The order of levels in a well with an algebraic tail in two dimensions

A particle in two dimensions has H = −∇² + V with V = −36/(1 + r²)² (ħ²/2m = 1). Let E(n, ℓ) be the level with n radial nodes and angular momentum ℓ ≥ 0. Place E(1, 0) among the nodeless levels E(0, ℓ).

Bounds are rounded outwards (lower ones down, upper ones up). Percentages come from the rounded numbers as printed.

Sector ℓ = 0. Here ∇²ψ = ψ″ + ψ′/r, with weight r. Put y = 1/(1 + r²) ∈ (0, 1], so that y′ = −2ry², r² = 1/y − 1 and V = −36y². Let ξ = P exp(−∫W dr) have one node. States that vanish at ξ's node form a subspace of codimension one, on which Barta's argument works on each side, so E(1, 0) ≥ inf U with U = Hξ/ξ = V + div W − W² + (2WP′ − ∇²P)/P and div W = W′ + W/r. W is chosen to cancel the pole, and primes mean d/dr. Take P = y − 5/6 and W = r(46y/9 − 4y²/3). Then
  2WP′ − ∇²P = −220y²/9 + 304y³/9 − 16y⁴/3 = (88y²/3 − 16y³/3)(y − 5/6)
  V + div W − W² = −2116y/81 + 1348y²/81 − 560y³/27 + 16y⁴/9
  U = −2116y/81 + 3724y²/81 − 704y³/27 + 16y⁴/9
  U + 119/25 = (y − 9/20)²[(1 − y)(3064/135 − 16y/9) + 12431/16200] + (1/8)(y − 1/4)² + 1/1250 + 499y/40500 ≥ 0
so E(1, 0) ≥ −119/25 = −4.76.

Take φ = y^(7/3) and the orthogonal χ = (y − 11/14)φ. Matrix elements are taken as (g, Hh) = ∫(g′h′ + Vgh). Averaging over the normalized φ², ⟨yⁿ⁺¹⟩/⟨yⁿ⟩ = (3n + 11)/(3n + 14), so ⟨y⟩ = 11/14, ⟨y²⟩ = 11/17, ⟨y³⟩ = 11/20 and ⟨y⁴⟩ = 11/23. Then
  (φ, Hφ) = ⟨196y/9 − 520y²/9⟩ = 154/9 − 5720/153 = −1034/51
  (φ, Hχ) = ⟨−154y/9 + 4820y²/63 − 604y³/9⟩ = −121/9 + 53020/1071 − 1661/45 = −506/595
  (χ, Hχ) = ⟨121y/9 − 12430y²/147 + 3148y³/21 − 724y⁴/9⟩ = 1331/126 − 136730/2499 + 8657/105 − 7964/207 = −33759/191590
  ‖χ‖² = ⟨121/196 − 11y/7 + y²⟩ = 121/196 − 121/98 + 11/17 = 99/3332
The Ritz values solve (E + 1034/51)(E + 682/115) = 93104/3825, so E(0, 0) ≤ −76846/5865 − √((42064/5865)² + 93104/3825) < −21.80 and E(1, 0) ≤ −76846/5865 + √((42064/5865)² + 93104/3825) < −4.39.

Sector ℓ = 1, where ψ = rf(r) times a harmonic and the weight is r³. The state f = y^a has ⟨yⁿ⁺¹⟩/⟨yⁿ⟩ = (2a + n − 2)/(2a + n), and kinetic energy 8a(a − 1)/(2a + 1). So ⟨H⟩ = 8a(a − 1)/(2a + 1) − 36(a − 1)(2a − 1)/(a(2a + 1)), which has a minimum near a = 3.50, and a = 7/2 gives E(0, 1) ≤ 35/4 − 135/7 = −295/28 < −10.53.

Sector ℓ = 2, where ψ = r²f(r) times a harmonic and the weight is r⁵. Here H ≥ inf U with U = V + div W − W² and div W = W′ + 5W/r. For W = 6ry,
  div W = 24y + 12y² and W² = 36y − 36y²
  U = 12y² − 12y
  U + 3 = 3 − 12y + 12y² = 12(y − 1/2)² ≥ 0
so E(0, 2) ≥ −3.

So E(0, 1) < E(1, 0) < E(0, 2), with −4.76 ≤ E(1, 0) ≤ −4.39, a width of 2.1% of its numerical height above E(0, 0). Numerically (uncertified), E(1, 0) ≈ −4.470, E(0, 0) ≈ −21.811, E(0, 1) ≈ −10.570 and E(0, 2) ≈ −2.606.